Certifying the spin gap of a C₁₂H₁₀ hydrocarbon with one square and one hexagon in the Pariser–Parr–Pople model

The molecule is C₁₂H₁₀, with the SMILES C=CC1=C(c2ccccc2)C=C1. Its 12 carbons, numbered in that order, have one π orbital each, and the 13 bonds are 1–2–…–10, 11–12, 3–12, 4–11 and 5–10. The Hamiltonian is H = −Σ tᵢⱼhᵢⱼ + U Σ nᵢ↑nᵢ↓ + Σ Vᵢⱼ(nᵢ − 1)(nⱼ − 1), where hᵢⱼ = Σσ (c†ᵢσ cⱼσ + h.c.) hops along a bond. The hopping tᵢⱼ is 2.6 eV on 1–2, 2.2 eV on 2–3 and 4–5, and 2.4 eV on the other bonds, with U = 11.26 eV. The geometry is idealized as flat, with bonds of 1.4 Å, regular rings, radial bonds from the rings and 120° angles in the chains; 1–2–3–4 and 3–4–5–10 are trans. The last sum has each pair of atoms once. At r Å apart, Vᵢⱼ is Ohno's form U/√(1 + (Ur/14.4)²) rounded to 0.01 eV, which at the shortest distances gives 7.59 eV at 1.40 Å, 6.11 eV at 1.98 Å and 5.25 eV at 2.425 Å.

For 12 π electrons in this finite lattice model, E(S) is the lowest energy with total spin S. Which spin lies lowest, and by how much?

Bounds are rounded outwards (lower ones down, upper ones up). Gaps and ratios come from the rounded numbers.

The Hückel levels are ±5.627, ±4.652, ±2.996, ±2.450, ±2.400 and 0 (twice) eV, so 12 free electrons leave an open shell, with two in the two orbitals at 0 eV. Atoms 1, 3, 5, 7, 9 and 11 form one sublattice, against six in the other, so Ovchinnikov's rule suggests S = 0. The table has the first four of the seven possible spins.

S | multiplets | free electrons | E(S) ≤ (Lanczos vector)
0 | 226,512 | −36.25 | −26.454
1 | 382,239 | −36.25 | −26.161
2 | 196,625 | −31.45 | −22.554
3 | 44,044 | −26.55 | −18.543

The trial states suggest Δ = E(1) − E(0) ≈ 0.293 eV, but a positive lower bound on Δ needs a lower bound on E(1) above −26.454 eV. We minimize ⟨H⟩ over moments for which ⟨A†B⟩ is a positive semidefinite matrix, and verify the dual solution in interval arithmetic. The sector enters as ⟨A†Z⟩ = 0 for Z = Σnᵢ − 12 and the total Sᶻ − S and S⁺, which annihilate a multiplet's top state. Moments are averaged over particle–hole conjugation. Rung 0 draws A and B from 1, cᵢσ, nᵢ, nᵢ↑nᵢ↓, cᵢ↑cᵢ↓ and the spins Sᵢ, and each later rung adds a family, all together with adjoints, spin-rotated images and i ↔ j.

rung | added | moments | seconds | E(0) ≥ | E(1) ≥ | Δ ≥ | Δ ≤
0 | – | 312 and 552 | 0.4 | −36.250 | −36.250 | −9.796 | 10.089
1 | nᵢ↓cᵢ↑ on the 12 atoms | 408 and 750 | 0.7 | −31.813 | −31.282 | −4.828 | 5.652
2 | c†ᵢσ cⱼσ′ and cᵢσ cⱼσ′ on the 13 bonds | 949 and 2008 | 6.0 | −28.671 | −27.702 | −1.248 | 2.510
3 | Sᶻᵢcⱼ↑ + S⁻ᵢcⱼ↓ on the 13 bonds | 1331 and 2772 | 15 | −27.756 | −27.367 | −0.913 | 1.595
4 | nᵢcⱼ↑ on the 13 bonds | 1957 and 4039 | 37 | −27.310 | −26.904 | −0.450 | 1.149

No rung proves Δ > 0: the last leaves 0.743 eV between the bounds on E(1), which is 2.5 times the expected gap. The differences of each rung's two lower bounds, 0.531, 0.969, 0.389 and 0.406 eV from rung 1 on, are only estimates. At rung 2, a rotation-invariant mixture with only ⟨S²⟩ ≥ 2 has 949 moments and gives E(1) ≥ −28.497 eV, a loss of 0.795 eV. Keeping Sᶻ = 1 but dropping the condition on S⁺ gives −27.705 eV, a loss of 0.003 eV.

Some uncertified moments at rung 4, beside the trial states', are:

moment | S = 0, optimum | S = 0, trial | S = 1, optimum | S = 1, trial
⟨Sᶻ₁⟩ | 0.000 | 0.000 | 0.140 | 0.136
⟨Sᶻ₂⟩ | 0.000 | 0.000 | −0.039 | −0.050
⟨Sᶻ₃⟩ | 0.000 | 0.000 | 0.194 | 0.218
⟨Sᶻ₄⟩ | 0.000 | 0.000 | 0.188 | 0.227
⟨Sᶻ₅⟩ | 0.000 | 0.000 | −0.009 | −0.031
⟨Sᶻ₆⟩ | 0.000 | 0.000 | 0.053 | 0.045
⟨Sᶻ₇⟩ | 0.000 | 0.000 | −0.004 | −0.017
⟨Sᶻ₈⟩ | 0.000 | 0.000 | 0.051 | 0.039
⟨h₁₂⟩ | 1.625 | 1.688 | 1.615 | 1.663
⟨h₂₃⟩ | 0.892 | 0.793 | 0.893 | 0.825
⟨h₃₄⟩ | 0.819 | 0.801 | 0.792 | 0.776
⟨h₃,₁₂⟩ | 0.913 | 0.894 | 0.900 | 0.890
⟨h₄₅⟩ | 0.849 | 0.699 | 0.836 | 0.722
⟨h₄,₁₁⟩ | 0.918 | 0.925 | 0.930 | 0.934
⟨h₅₆⟩ | 1.149 | 1.188 | 1.140 | 1.180
⟨h₅,₁₀⟩ | 1.149 | 1.188 | 1.140 | 1.180
electrons per orbital at −2.450 | 1.924 | 1.910 | 1.897 | 1.917
electrons per orbital at −2.400 | 1.935 | 1.940 | 1.917 | 1.940
electrons per orbital at 0.000 | 1.000 | 1.000 | 1.000 | 1.000
electrons per orbital at 2.400 | 0.065 | 0.060 | 0.083 | 0.060